Coupled CH₃ and CD₃ tops in 3-methyl-1-butene

In 3-methyl-1-butene (SMILES C=CC(C)C), with the dihedral H–C–C–C near 0°, top 1 is a CH₃ on C and top 2 a CD₃ on C. Let φᵢ be top i's angle from the potential's minimum, right-handed about the bond that points out to it. With pᵢ = −i∂/∂φᵢ, yᵢ = 1 − cos 3φᵢ and sᵢ = sin 3φᵢ, the model on the torus is, in cm⁻¹,

H = 5.41p₁² + 2.79p₂² − 0.03p₁p₂ + 619y₁ + 619y₂ + 64y₁y₂ − 79s₁s₂.

The potential was fitted to MP2/def2-TZVP energies of relaxed structures (rms error 10 cm⁻¹), and the kinetic terms come from the moments of inertia; the rounded numbers define H. Each pᵢ is conserved modulo 3. Let E(σ₁,σ₂) be the lowest level with pᵢ ≡ σᵢ, and bound E(0,0), E(1,0), E(0,1), E(1,1) and E(1,−1) well enough to order them. All claims are about this model, not about experiment.

Bounds, including derived ones and the separated tops' levels, are rounded outwards (lower ones down, upper ones up), unless marked ≈. The percentage comes from the printed numbers.

First separate the tops, using −0.03p₁p₂ ≥ −0.015(p₁² + p₂²), 64y₁y₂ ≥ 0 and −79s₁s₂ ≥ −39.5(s₁² + s₂²). Then H ≥ h₁ + h₂, with h₁ = 5.395p₁² + 619y₁ − 39.5s₁² and h₂ = 2.775p₂² + 619y₂ − 39.5s₂². Plane waves with a bounded tail give their two lowest levels from below: h₁ has 112.609 and 333.584 for σ = 0, and 112.609 and 333.584 for σ = ±1; h₂ has 81.172 and 241.463 for σ = 0, and 81.172 and 241.463 for σ = ±1. The sum of the two tops' lowest levels bounds a sector's lowest level. The smaller sum with one top excited, β, bounds its next level.

In every sector the separable bound is 193.781, and β = 354.072.

Against the upper bound E(0,0) ≤ 206.331807 found below, this is 12.6 too low (6.1% of E(0,0), in 400 ms), whereas the product state closest to the last Ritz vector below gives E(0,0) ≤ 206.65, 0.32 higher. Switching on one coupling at a time (uncertified), −0.03p₁p₂ moves the level by −0.00037 and leaves a slack of 0.39; 64y₁y₂ moves the level by 0.45 and leaves a slack of 0.45; −79s₁s₂ moves the level by −0.34 and leaves a slack of 12.

In waves with pᵢ = σᵢ + 3kᵢ, the diagonal is the kinetic energy plus 1302, and the elements for a step in (p₁, p₂) are −341.5 for ±(3, 0), −341.5 for ±(0, 3), 35.75 for ±(3, 3) and −3.75 for ±(3, −3). Keep |kᵢ| ≤ M. The Ritz vector's mean and variance, evaluated exactly, go into Temple's inequality with β. In the table it first beats the separable bound at M = 4, where it is 206.856 − 551.98/(354.072 − 206.856) ≈ 203.11 for E(0,0). Differences between sectors are taken before the levels' bounds are rounded.

M | E(0,0) | E(1,0) − E(0,0) | E(0,1) − E(0,0) | E(1,1) − E(1,−1) | time
1 | no bound | no bound | no bound | no bound | 10 ms
2 | [35, 245] | [−218, 212] | [−213, 211] | [−226, 226] | 20 ms
3 | [180, 212] | [−33, 32] | [−33, 32] | [−36, 36] | 40 ms
4 | [203.1, 206.9] | [−4.1, 3.8] | [−4.3, 3.9] | [−4.8, 4.8] | 50 ms
5 | [206.06, 206.37] | [−0.32, 0.30] | [−0.39, 0.32] | [−0.43, 0.43] | 90 ms
6 | [206.318, 206.334] | [−0.016, 0.016] | [−0.023, 0.016] | [−0.024, 0.024] | 100 ms
7 | [206.33134, 206.33185] | [−0.0006, 0.0006] | [−0.0009, 0.0006] | [−0.0009, 0.0009] | 200 ms
8 | [206.331796, 206.331808] | [−0.7×10⁻⁵, 1.6×10⁻⁵] | [−2.2×10⁻⁵, 1.2×10⁻⁵] | [−2.2×10⁻⁵, 2.2×10⁻⁵] | 200 ms
9 | [206.331806, 206.331807] | [3.99×10⁻⁶, 4.33×10⁻⁶] | [−3.6×10⁻⁷, 1.8×10⁻⁷] | [−3.7×10⁻⁷, 3.7×10⁻⁷] | 300 ms
10 | [206.331806, 206.331807] | [4.1581×10⁻⁶, 4.1618×10⁻⁶] | [−3.1×10⁻⁹, 3.2×10⁻⁹] | [−4.4×10⁻⁹, 4.4×10⁻⁹] | 400 ms
11 | [206.331806, 206.331807] | [4.1599×10⁻⁶, 4.1600×10⁻⁶] | [1.208×10⁻⁹, 1.261×10⁻⁹] | [−3.8×10⁻¹¹, 3.8×10⁻¹¹] | 500 ms
12 | [206.331806, 206.331807] | [4.1599×10⁻⁶, 4.1600×10⁻⁶] | [1.2450×10⁻⁹, 1.2455×10⁻⁹] | [−2.4×10⁻¹³, 2.4×10⁻¹³] | 600 ms
13 | [206.331806, 206.331807] | [4.1599×10⁻⁶, 4.1600×10⁻⁶] | [1.2453×10⁻⁹, 1.2454×10⁻⁹] | [−1.2×10⁻¹⁵, 1.1×10⁻¹⁵] | 900 ms

The sign of E(1,0) − E(0,0) is fixed at M = 9, the sign of E(0,1) − E(0,0) is fixed at M = 11 and the sign of E(1,1) − E(1,−1) stays open. The splitting E(1,0) − E(0,0) is 124.71 to 124.72 kHz. For independent tops the splittings would add; here the mean of E(1,±1) departs from that by an amount in [−1.4×10⁻¹⁵, 1.5×10⁻¹⁵].

Gaps and ratios use the printed bounds unless stated. Intermediate decimals and uncertified values are each rounded from full precision. The conclusions use the row M = 13.